Sharing out the kinetic energy in H₁₀⁹⁺ as a piece of the honeycomb lattice

Nuclei 1–10, each of charge 1, are fixed in the xy plane at (0,1), (0,3), (2,1), (2,3), (3,0), (3,2), (3,4), (5,2), (6,1) and (6,3), with x in units of 0.6 and y in units of 0.6√3. An electron in ℝ³, at distances r₁, …, r₁₀ from them, has H = −½Δ − 1/r₁ − … − 1/r₁₀ in atomic units. How well do fragments of fewer than 10 nuclei bound its ground energy E from below?

Bounds are rounded outwards (lower ones down, upper ones up). Gaps, and the percentages of them closed, come from the printed bounds.

The point group D₃h makes the sites within {1,2,5,7,9,10} and {3,4,8} equivalent. The distances are
site | to 1,2,5,7,9,10 | to 3,4,8 | to 6
1 | 2.08 (×2), 3.6 (×2), 4.16 | 1.2, 2.4, 3.17 | 2.08
3 | 1.2 (×2), 2.4 (×2), 3.17 (×2) | 2.08 (×2) | 1.2
6 | 2.08 (×6) | 1.2 (×3) | –

If H is an average of Hamiltonians with charges on fewer sites, E is at least the average of their ground energies, since H's ground state is a trial state for each of these fragments. If each fragment's weight is shared among its images under D₃h, it's enough to match the total charges 6 on {1,2,5,7,9,10}, 3 on {3,4,8} and 1 on {6}. Single atoms do best with charge 10 each and the weights 3/5, 3/10 and 1/10, which gives E ≥ −50. For more sites, a search with linear programs picks weights, and charges in steps of 0.5. Beyond pairs it skips some sets of sites, favouring the most spread out. Pairs are certified in spheroidal coordinates, larger fragments by Birman–Schwinger.

With nearest-neighbour pairs:
−½Δ − 7/r₁ − 3/r₃ (sites 1.2 apart) ≥ −27.01, weight 6/7
−½Δ − 3/r₃ − 7/r₆ (sites 1.2 apart) ≥ −27.01, weight 1/7
The charges add up: (6/7)(7) = 6 on {1,2,5,7,9,10}; (6/7)(3) + (1/7)(3) = 3 on {3,4,8}; (1/7)(7) = 1 on {6}. So E ≥ −(6/7)(27.01) − (1/7)(27.01) ≥ −27.01.

With all pairs:
−½Δ − 5/r₁ − 5/r₆ (sites 2.08 apart) ≥ −14.92, weight 1/5
−½Δ − 5/r₁ − 5/r₈ (sites 3.17 apart) ≥ −14.08, weight 3/5
−½Δ − 5/r₁ − 5/r₁₀ (sites 4.16 apart) ≥ −13.71, weight 1/5
The charges add up: (1/5)(5) + (3/5)(5) + (1/5)(10) = 6 on {1,2,5,7,9,10}; (3/5)(5) = 3 on {3,4,8}; (1/5)(5) = 1 on {6}. So E ≥ −(1/5)(14.92) − (3/5)(14.08) − (1/5)(13.71) ≥ −14.18.

With triples:
−½Δ − 3.5/r₁ − 3.5/r₄ − 3.5/r₈ (sites 2.4, 3.17, 2.08 apart) ≥ −9.43, weight 2/7
−½Δ − 3.5/r₁ − 3.5/r₆ − 3.5/r₁₀ (sites 2.08, 4.16, 2.08 apart) ≥ −9.55, weight 2/7
−½Δ − 3/r₁ − 3/r₇ − 3/r₉ (sites 3.6, 3.6, 3.6 apart) ≥ −6.26, weight 1/3
−½Δ − 3.5/r₃ − 3.5/r₄ − 3.5/r₈ (sites 2.08, 2.08, 2.08 apart) ≥ −9.68, weight 2/21
The charges add up: (2/7)(3.5) + (2/7)(7) + (1/3)(9) = 6 on {1,2,5,7,9,10}; (2/7)(7) + (2/21)(10.5) = 3 on {3,4,8}; (2/7)(3.5) = 1 on {6}. So E ≥ −(2/7)(9.43) − (2/7)(9.55) − (1/3)(6.26) − (2/21)(9.68) ≥ −8.44.

With quadruples:
−½Δ − 2.5/r₁ − 2.5/r₄ − 2.5/r₅ − 2.5/r₈ (sites 2.4, 2.08, 3.17, 3.17, 2.08, 2.4 apart) ≥ −6.44, weight 3/5
−½Δ − 2.5/r₁ − 2.5/r₆ − 2.5/r₇ − 2.5/r₉ (sites 2.08, 3.6, 3.6, 2.08, 2.08, 3.6 apart) ≥ −6.77, weight 2/5
The charges add up: (3/5)(5) + (2/5)(7.5) = 6 on {1,2,5,7,9,10}; (3/5)(5) = 3 on {3,4,8}; (2/5)(2.5) = 1 on {6}. So E ≥ −(3/5)(6.44) − (2/5)(6.77) ≥ −6.58.

All 10 nuclei together, with 15 Sturmian shells each, give −5.7535 ≤ E ≤ −5.7492 in 1.7 s. Gaps are measured from −5.7492.
fragments | site sets tried | lower | gap/(−E) | previous gap closed | added time
atoms | 3 | −50 | 770% | – | –
nearest-neighbour pairs | 2 | −27.01 | 370% | 52% | 0.3 s
all pairs | 9 | −14.18 | 147% | 60% | 0.3 s
triples | 11 | −8.44 | 47% | 68% | 10 s
quadruples | 12 | −6.58 | 14% | 69% | 11 s

By weight, the chosen pairs are 3.15 apart, against 2.43 over all 45 pairs. Searching again without one pair and its equivalents takes −14.18 to −14.51 for {1,6}, −14.32 for {1,8} and −14.21 for {1,10}. The pair bound lets each fragment choose its own state, with these uncertified moments:
state | ⟨−½Δ⟩ | ⟨1/r⟩ at 1,2,5,7,9,10 | ⟨1/r⟩ at 3,4,8 | ⟨1/r⟩ at 6
{1,6}, charges 5, 5 | 12.4 | 2.74 | – | 2.74
{1,8}, charges 5, 5 | 12.5 | 2.66 | 2.66 | –
{1,10}, charges 5, 5 | 12.5 | 2.62 | – | –
all 10 | 1.0 | 0.498 | 0.838 | 1.29
On average they pay 12.5 of kinetic energy for 26.7 of attraction, where the real state pays 1.0 for 6.7.

The nuclei repel by at least 21.49, so the −14.18 from all pairs, unlike the atoms' bound, puts this geometry above −0.5, the energy of hydrogen and 9 distant bare nuclei.